Contact forces on a line: energy bounds for ABCD with masses 2 : 1 : 2 : 3

Particles on a continuous line, at zero total momentum, have H = Σpᵢ²/2mᵢ − Σgᵢⱼ δ(xᵢ − xⱼ), with ħ = 1, masses m_A = 2, m_B = 1, m_C = 2 and m_D = 3, and couplings g_AB = 1, g_AC = 1, g_AD = 0, g_BC = 2, g_BD = 3 and g_CD = 3. Bound the bottom E of the spectrum of ABCD, and test its stability.

Bounds given as decimals are rounded outwards (lower ones down, upper ones up), and decimal values of ε down. Percentages come from the printed numbers.

Pairs. If the kinetic energy is shared out as Σaᵢⱼpᵢⱼ², with pᵢⱼ conjugate to xᵢ − xⱼ, each attractive pair contributes at least −g²/4a. With μ the reduced mass, the naive a = 1/(6μ) drops the pairs' overall motion, and Hall and Post's a = (mᵢ + mⱼ)/(2μΣm) does not. Their optimized version also mixes spectators' momenta into each pᵢⱼ (particles are numbered alphabetically). Percentages are gaps to the best upper bound, relative to its size.
The attractive pairs AB, AC, BC, BD and CD get a = (1/4, 1/6, 1/4, 2/9, 5/36) and E ≥ −1 − 3/2 − 4 − 81/8 − 81/5 = −1313/40 (122%), or a = (9/32, 1/4, 9/32, 1/3, 25/96) and E ≥ −8/9 − 1 − 32/9 − 27/4 − 216/25 ≥ −20.84 (41%). With p₁₂ = (p₁ − p₂)/2 − (16/73)p₃ − (69/292)p₄, p₁₃ = (p₁ − p₃)/2 − (41/128)p₂ − (91/256)p₄, p₂₃ = (p₂ − p₃)/2 − (9/64)p₁ − (11/64)p₄, p₂₄ = (p₂ − p₄)/2 − (3/16)p₁ − (15/56)p₃ and p₃₄ = (p₃ − p₄)/2 − (3/68)p₁ − (2/17)p₂, the shares can be a = (0.2548, 0.2186, 0.3217, 0.4517, 0.3530), rounded down, and E ≥ −16.59 (12%).

Orderings. Cut space into the orderings of the particles, and split each contact's g into shares y and y′ for the two orderings that meet there. In one ordering, give the particles numbers u that step up by y from left to right. Completing the squares |∂ᵢΨ + 2mᵢuᵢΨ|², with Σmu shifted to 0, absorbs those shares and leaves the energy ε = −2[Σmu² − (Σmu)²/Σm], so E ≥ min ε. One choice is y = g/2. Another is Barta's, 2mᵢuᵢ = −∂ᵢ ln ψ for ψ = exp(−Σκᵢⱼ|xᵢ − xⱼ|) with κ = μg, and then ε is ψ's local energy. Mirror images are counted together.
Here κ = 2/3 (AB), 1 (AC), 0 (AD), 4/3 (BC), 9/4 (BD) and 18/5 (CD).
ordering | ε for y = g/2 | 2mu from ψ | its ε
ABCD | −391/16 | −5/3, −35/12, −19/15, 117/20 | −11.06
ABDC | −447/16 | −5/3, −35/12, −27/20, 89/15 | −14.06
ACBD | −423/16 | −5/3, −59/15, −1/4, 117/20 | −10.30
ACDB | −351/16 | −5/3, −59/15, 27/20, 17/4 | −13.90
ADBC | −303/16 | −5/3, −117/20, 19/12, 89/15 | −16.46
ADCB | −223/16 | −5/3, −117/20, 49/15, 17/4 | −1303/72
BACD | −239/16 | −17/4, −1/3, −19/15, 117/20 | −15.17
BADC | −127/16 | −17/4, −1/3, −27/20, 89/15 | −18.17
BCAD | −63/16 | −17/4, −49/15, 5/3, 117/20 | −1303/72
BDAC | −87/16 | −17/4, −27/20, −1/3, 89/15 | −18.17
CABD | −287/16 | −89/15, 1/3, −1/4, 117/20 | −14.57
CBAD | −103/16 | −89/15, −19/12, 5/3, 117/20 | −16.46
Halving is limited by ABDC, where u = (0, 1/2, 2, 7/2) and E ≥ −2[147/4 − (27/2)²/8] = −447/16 (89%). Barta's choice is limited by BADC, and gives E ≥ −18.17 (23%).

Best shares. Maximizing min ε, with y + y′ ≥ g at each contact, is a convex problem, whose solution is rounded here. The last column compares its multipliers with the orderings' probabilities in the best one-term trial state, each rounded so that they add up to 1.
ordering | y | ε | probability
ABCD | −0.748, 1.136, 1.49 | −14.87 | 0.097 / 0.114
ABDC | −0.825, 1.452, 1.51 | −14.89 | 0.116 / 0.125
ACBD | −0.343, 0.864, 1.37 | −14.89 | 0.081 / 0.095
ACDB | −0.405, 1.42, 1.63 | −14.88 | 0.143 / 0.152
ADBC | −0.407, 1.548, 0.784 | −14.87 | 0.091 / 0.088
ADCB | −0.393, 1.58, 1.216 | −14.88 | 0.136 / 0.127
BACD | 1.748, −0.181, 1.426 | −14.89 | 0.070 / 0.062
BADC | 1.825, −0.144, 1.574 | −14.88 | 0.081 / 0.069
BCAD | 1.226, 1.181, 0.393 | −14.88 | 0.048 / 0.044
BDAC | 1.717, 0.144, 1.405 | −14.89 | 0.065 / 0.058
CABD | 1.343, −0.15, 1.283 | −14.89 | 0.039 / 0.036
CBAD | 0.774, 1.15, 0.407 | −14.88 | 0.033 / 0.030
So E ≥ −14.89, and with six decimals in y, E ≥ −14.877 (0.62%, 0.09 s).

Upper bounds. The state exp(−Σ c × gap between neighbours) is continuous if each rate c depends only on the two groups that the gap separates, and an ordering then has weight Π1/c, as does its mirror image.
Barta's ψ has c = 5/3 (A|BCD), 17/4 (B|ACD), 89/15 (C|ABD), 117/20 (D|ABC), 55/12 (AB|CD), 28/5 (AC|BD) and 451/60 (AD|BC), and the weighted mean of its unrounded ε gives E ≤ −14.53. Rates (2.2, 4, 5.8, 6.4, 5.1, 6.1, 7.3) give −14.732, and a sum of six such terms gives −14.786 (4.3 s).

Result. The same method bounds the fragments, whose energies are the break-up thresholds. For the whole cluster, −14.877 ≤ E ≤ −14.786. The thresholds obey E(BCD) ≥ −12.870, E(ACD) ≥ −6.083, E(CD) + E(AB) ≥ −5.734 and E(ABD) ≥ −3.963, and the rest are no lower than the last, so ABCD is stable by at least 1.9.